Lower bounds from smaller clusters, for p p μ⁻ μ⁻

Four point charges move in continuous three-dimensional space, with H = Σ pᵢ²/2mᵢ + Σᵢ<ⱼ qᵢqⱼ/rᵢⱼ and ħ = 1. Particles 1 to 4 are p, p, μ⁻, μ⁻, with charges +1, +1, −1, −1 and masses 8.88, 8.88, 1, 1 in muon masses, so that energies are in muonic hartree. Only Coulomb forces act, and nothing decays. E is the bottom of the spectrum, at zero total momentum, with identical particles symmetric in space. Labels such as 13 name groups of particles. Bound E by splitting H.

Bounds are rounded outwards (lower ones down, upper ones up). Gaps, and percentages of them, come from the printed numbers.

If H is split into pieces, E is at least the sum of their ground energies. An attraction −g/r with kinetic energy νk²/2, where the momentum k is conjugate to the separation, has the ground energy −g²/(2ν). An isolated pair has ν = 1/mᵢ + 1/mⱼ:
attracting pairs | g | ν | energy alone
13, 14, 23, 24 | 1 | 1/8.88 + 1 | −0.4494

Drop the repulsions (12, 34) and divide each particle's kinetic energy equally among its attractions. Rounded down, the pairs get ν₁₃ = ν₁₄ = ν₂₃ = ν₂₄ = 0.5563, so E ≥ −½[4 × 1/0.5563] ≥ −3.5952. Tuning the shares was found to gain under 1%.

At zero total momentum p₁ can be eliminated, and any combination Σcₙpₙ with cⱼ − cᵢ = 1 (and c₁ = 0) is conjugate to the separation of i and j. A semidefinite program picks
k₁₃ = 0.281p₂ + p₃ + 0.163p₄, ν₁₃ = 0.712
k₁₄ = 0.281p₂ + 0.163p₃ + p₄, ν₁₄ = 0.712
k₂₃ = −0.281p₂ + 0.719p₃ − 0.117p₄, ν₂₃ = 0.712
k₂₄ = −0.281p₂ − 0.117p₃ + 0.719p₄, ν₂₄ = 0.712
To three decimals, Σνk² is 0.225p₂² + 1.109p₃² + 1.109p₄² + 0.224p₂·p₃ + 0.224p₂·p₄ + 0.225p₃·p₄, and twice the kinetic energy is 0.225p₂² + 1.113p₃² + 1.113p₄² + 0.225p₂·p₃ + 0.225p₂·p₄ + 0.225p₃·p₄. Unrounded, the latter minus the former is positive semidefinite. So E ≥ −½[4 × 1/0.712] ≥ −2.8090.

A triple can also keep part of a repulsion. Each takes a positive part of the kinetic form, which fixes its three ν (rounded here, with their shares of the isolated values; the rest of each is spent in triples that lack that pair). Its energy is at least inf (hφ)/φ for its Hamiltonian h and any φ > 0 (Barta). Here log φ is a polynomial of 255 terms in compactified distances, and Bernstein expansions verify the infimum. With optimized shares:
134 (and likewise 234): potential −0.45/r₁₃ − 0.45/r₁₄ + 0.5/r₃₄, with ν₁₃ = 0.3603 (32%), ν₁₄ = 0.3603 (32%), ν₃₄ = 0.1555 (7.8%). Its pair 13 alone would have −0.2810, and the triple is above −0.28417.
123 (and likewise 124): potential −0.55/r₁₃ − 0.55/r₂₃ + 0.5/r₁₂, with ν₁₃ = 0.6390 (57%), ν₂₃ = 0.6390 (57%), ν₁₂ = 0.0066 (2.9%). Its pair 13 alone would have −0.2367, and the triple is above −0.30042.
So E ≥ −2 × 0.28417 − 2 × 0.30042 ≥ −1.1692.

Alternatively, keep all six forces. At each distance R of its nuclei, a hydrogen molecule's electrons lie above the clamped curve W(R), which includes 1/R and is bounded below separately. Let −ε(s) be the resulting lower bound on the nuclear motion sk²/2 + W, so that ε(0) = 1.1746. Let 3 and 4 play the molecule's electrons, with an inverse mass of at least a = 1, and keep only the relative motion of 1 and 2, whose inverse masses, rounded down, add up to ν = 0.2252. Scaling gives s = ν/a ≥ 0.22, and E ≥ −ε/a = −1.0567/1 ≥ −1.0567. Better, give a share θ of the whole potential to this molecule, with a = 0.9977, and the rest to a second, of opposite charges, in which 1 and 2 play the electrons, with inverse mass b = 0.0826. What is left lets the nuclei vibrate with s = (0.2252 − 2b)/a ≥ 0.06 and (2 − 2a)/b ≥ 0.055. So E ≥ −1.1066θ²/a − 1.1092(1 − θ)²/b, whose maximum, near θ = 0.924, is at least −1.0246.

From above, 200 correlated Gaussians give E ≤ −0.9654, in ball arithmetic. Relative to that energy:
pieces | E ≥ | gap | seconds
pairs, equal shares | −3.5952 | 272% | –
pairs, mixed momenta | −2.8090 | 191% | 0.02
triples | −1.1692 | 21% | 53
one hydrogen molecule | −1.0567 | 9.5% | –
two hydrogen molecules | −1.0246 | 6.1% | –
Thus −1.0246 ≤ E ≤ −0.9654, from the row for two hydrogen molecules. Triples close 89% of the gap that pairs leave.

The rest is uncertified. The triples' own trial energies add up to −1.1606, so up to about 4.2% of their gap comes from bounding them, and the rest from the splitting. With the repulsions dropped, the best triples would give about −2.68. In the Gaussian state the repulsion is 0.500 (12) and 0.448 (34), or 51% of the pairs' gap of 1.8436. Each triple's mean in that state exceeds its bound. The last column is the loss, relative to |E|, of the best splitting without that triple and its copies.
triple | mean | excess, over all copies | loss without it
134 (×2) | −0.21148 | 0.14538 | 43%
123 (×2) | −0.27125 | 0.05834 | 85%

The relaxations' optimal ⟨1/r⟩, beside the Gaussian state's:
pairs | coupling | pairs' optimum | triples' optimum | Gaussians
12 | +1 | dropped | 0.45 | 0.500
13, 14, 23, 24 | −1 | 1.40 | 0.75 | 0.720
34 | +1 | dropped | 0.24 | 0.448